Temple's bound for Li₂He₄H₂¹⁵⁺ as a piece of the square lattice

Nuclei 1–8, of charges 2, 2, 3, 1, 1, 2, 2, 3, are fixed in the xy plane at (0,0), (0,1), (0,2), (1,2), (2,2), (3,0), (3,1) and (3,2), in units of 0.6. An electron in ℝ³, at distances r₁, …, r₈ from them, has H = −½Δ − 2/r₁ − 2/r₂ − 3/r₃ − 1/r₄ − 1/r₅ − 2/r₆ − 2/r₇ − 3/r₈ in atomic units. We enclose its ground energy E from a trial function's mean ⟨H⟩ and variance σ².

Bounds are rounded outwards (lower ones down, upper ones up), and gaps come from the printed numbers. Each basis's ⟨H⟩ and Eckart's numerator are rounded up, and ρ and Eckart's denominator down.

The point group C₂v makes the sites within {1,6}, {2,7}, {3,8} and {4,5} equivalent. The distances, which the sums use unrounded, are
site | to 1 | to 2 | to 3 | to 4 | to 5 | to 6 | to 7 | to 8 | others' charge/distance, summed | ⟨H⟩ in its 1s orbital
1 | 0 | 0.6 | 1.2 | 1.34 | 1.70 | 1.8 | 1.90 | 2.16 | 10.7 | −12.0
2 | 0.6 | 0 | 0.6 | 0.849 | 1.34 | 1.90 | 1.8 | 1.90 | 14.0 | −14.2
3 | 1.2 | 0.6 | 0 | 0.6 | 1.2 | 2.16 | 1.90 | 1.8 | 11.1 | −15.3
4 | 1.34 | 0.849 | 0.6 | 0 | 0.6 | 1.70 | 1.34 | 1.2 | 15.7 | −11.1

The ground state has no node, so the group leaves it unchanged, and all trial functions below are invariant too. If ρ is at most the next level of that symmetry, then ⟨(H−E)(H−ρ)⟩ ≥ 0, so E ≥ ⟨H⟩ − σ²/(ρ − ⟨H⟩) once ⟨H⟩ < ρ. Birman–Schwinger with N Sturmian shells on each of the 8 sites and a bounded tail certifies these floors under the first three such levels:
N | lowest | second | third | time
2 | −27.4 | −23.4 | −21.9 | 20 ms
4 | −18.8 | −15.3 | −13.6 | 30 ms
6 | −17.2 | −13.6 | −12.7 | 80 ms
8 | −16.9 | −13.2 | −12.4 | 0.2 s
12 | −16.70 | −13.05 | −12.27 | 2.6 s
So take ρ = −13.1.

As a first trial function u, add up
−e^(−rᵢ²) + e^(−8rᵢ²) for i = 1,6;
3e^(−rᵢ²) + 7e^(−8rᵢ²) for i = 2,7;
−e^(−rᵢ²) + 10e^(−8rᵢ²) for i = 3,8;
e^(−rᵢ²) + 4e^(−8rᵢ²) for i = 4,5.
With T = −½Δ and V = T − H, normalized u has ⟨T⟩ = 4.31, ⟨V⟩ = 20.50, ‖Tu‖² = 59.6, 2⟨Tu,Vu⟩ = 244.8 and ⟨V²⟩ = 476.1. So ⟨H⟩ is in [−16.20, −16.19] and σ² = ‖Hu‖² − ⟨H⟩² ≈ 59.6 − 244.8 + 476.1 − 262.3, from unrounded integrals, is at most 28.7, which gives E ≥ −16.20 − 28.7/3.09 ≥ −25.5.

Now give each site Gaussians with exponents 0.2×2.5ʲ, j = 0–31 for s, 1–10 for p, 1–6 for d and 2–4 for f, and keep their combinations of that symmetry; the interval integrals take 23 s. Temple uses the Ritz vector, and Lehmann's bound is Temple's maximized over the basis, which grows in j or in angular momentum, whichever gives the smaller σ². The split is the percentage of σ² within 0.04 of a site, from 0.04 to 0.4, and beyond 0.4 (uncertified).
basis | size | ⟨H⟩ | σ² ≤ | split | Temple | Lehmann | its gap/(−E)
s, j≤3 | 16 | −16.16 | 21.1 | 35/52/13 | −23.1 | −20.8 | 28%
s, j≤6 | 28 | −16.53 | 14.2 | 77/19/4 | −20.7 | −19.2 | 16%
s, j≤10 | 44 | −16.54 | 4.10 | 60/26/14 | −17.8 | −17.6 | 6.4%
s, j≤15 | 64 | −16.549 | 1.90 | 15/55/30 | −17.10 | −17.05 | 3.0%
sp, j≤15 | 144 | −16.6565 | 0.343 | 76/14/10 | −16.753 | −16.747 | 0.54%
sp, j≤20 | 164 | −16.6565 | 0.111 | 26/44/30 | −16.688 | −16.685 | 0.17%
spd, j≤20 | 236 | −16.65898 | 0.0301 | 86/6/8 | −16.6675 | −16.6671 | 0.049%
spd, j≤25 | 256 | −16.65898 | 0.00692 | 40/27/33 | −16.6610 | −16.6607 | 0.010%
spdf, j≤25 | 304 | −16.659059 | 0.00378 | 71/19/10 | −16.66013 | −16.66006 | 0.0060%
spdf, j≤31 | 328 | −16.659059 | 0.00134 | 17/56/27 | −16.65944 | −16.65938 | 0.0019%
In the last row Temple's bound is 0.00134/3.56 ≈ 0.00038 under ⟨H⟩, and beats the Sturmian floor −16.70.

Raising the top exponent from 1.8×10⁷ to 1.8×10⁹ divides σ² by 4.3 and lifts Temple's bound by 0.0065, while the unrounded ⟨H⟩ moves by less than 10⁻⁹. A missing cusp costs variance in proportion to (charge × ψ)² at the site. The best ψ has |ψ| = 0.30 at {1,6}, |ψ| = 1.1 at {2,7}, |ψ| = 1.7 at {3,8} and |ψ| = 0.70 at {4,5}, which, counting every site, predicts shares of 1%, 15%, 82% and 2%; within 0.04 of the sites, the row spd, j≤20 has 1%, 15%, 82% and 2%.

Leaving out some of the 328 functions moves the two unrounded bounds as follows:
left out | ⟨H⟩ rises by | Lehmann falls by
j>10 | 4.8×10⁻⁵ | 0.47
exponents up to 0.5 | 7.8×10⁻⁶ | 4.9×10⁻⁵
p | 0.0026 | 0.045
d | 0.00093 | 0.013
f | 7.7×10⁻⁵ | 0.00058
those on {1,6} | 0.0033 | 0.0079
those on {2,7} | 0.044 | 0.12
those on {3,8} | 0.16 | 0.30
those on {4,5} | 0.0099 | 0.063

The second level's floor from N = 2, −23.4, is under E itself and can't serve as ρ. With ρ = −15.3 from N = 4, Temple's last gap would be 0.00099 in place of 0.00038. Ignoring symmetry, ρ couldn't exceed the first excited level, about −16.210 (uncertified), which would widen the gap at least 7.9-fold. Lehmann's method with two levels under ρ = −12.3 gives E ≥ −16.65932. Its floor for the second level of this symmetry, with the second Ritz value, puts that level in [−13.0075, −13.0050], which is [3.6515, 3.6544] above E. By Eckart's inequality, at most (⟨H⟩ − E)/(ρ − E) ≤ 0.00027/3.55 ≤ 7.7×10⁻⁵ of the last Ritz vector's squared norm lies outside the true state. Altogether −16.65932 ≤ E ≤ −16.659059.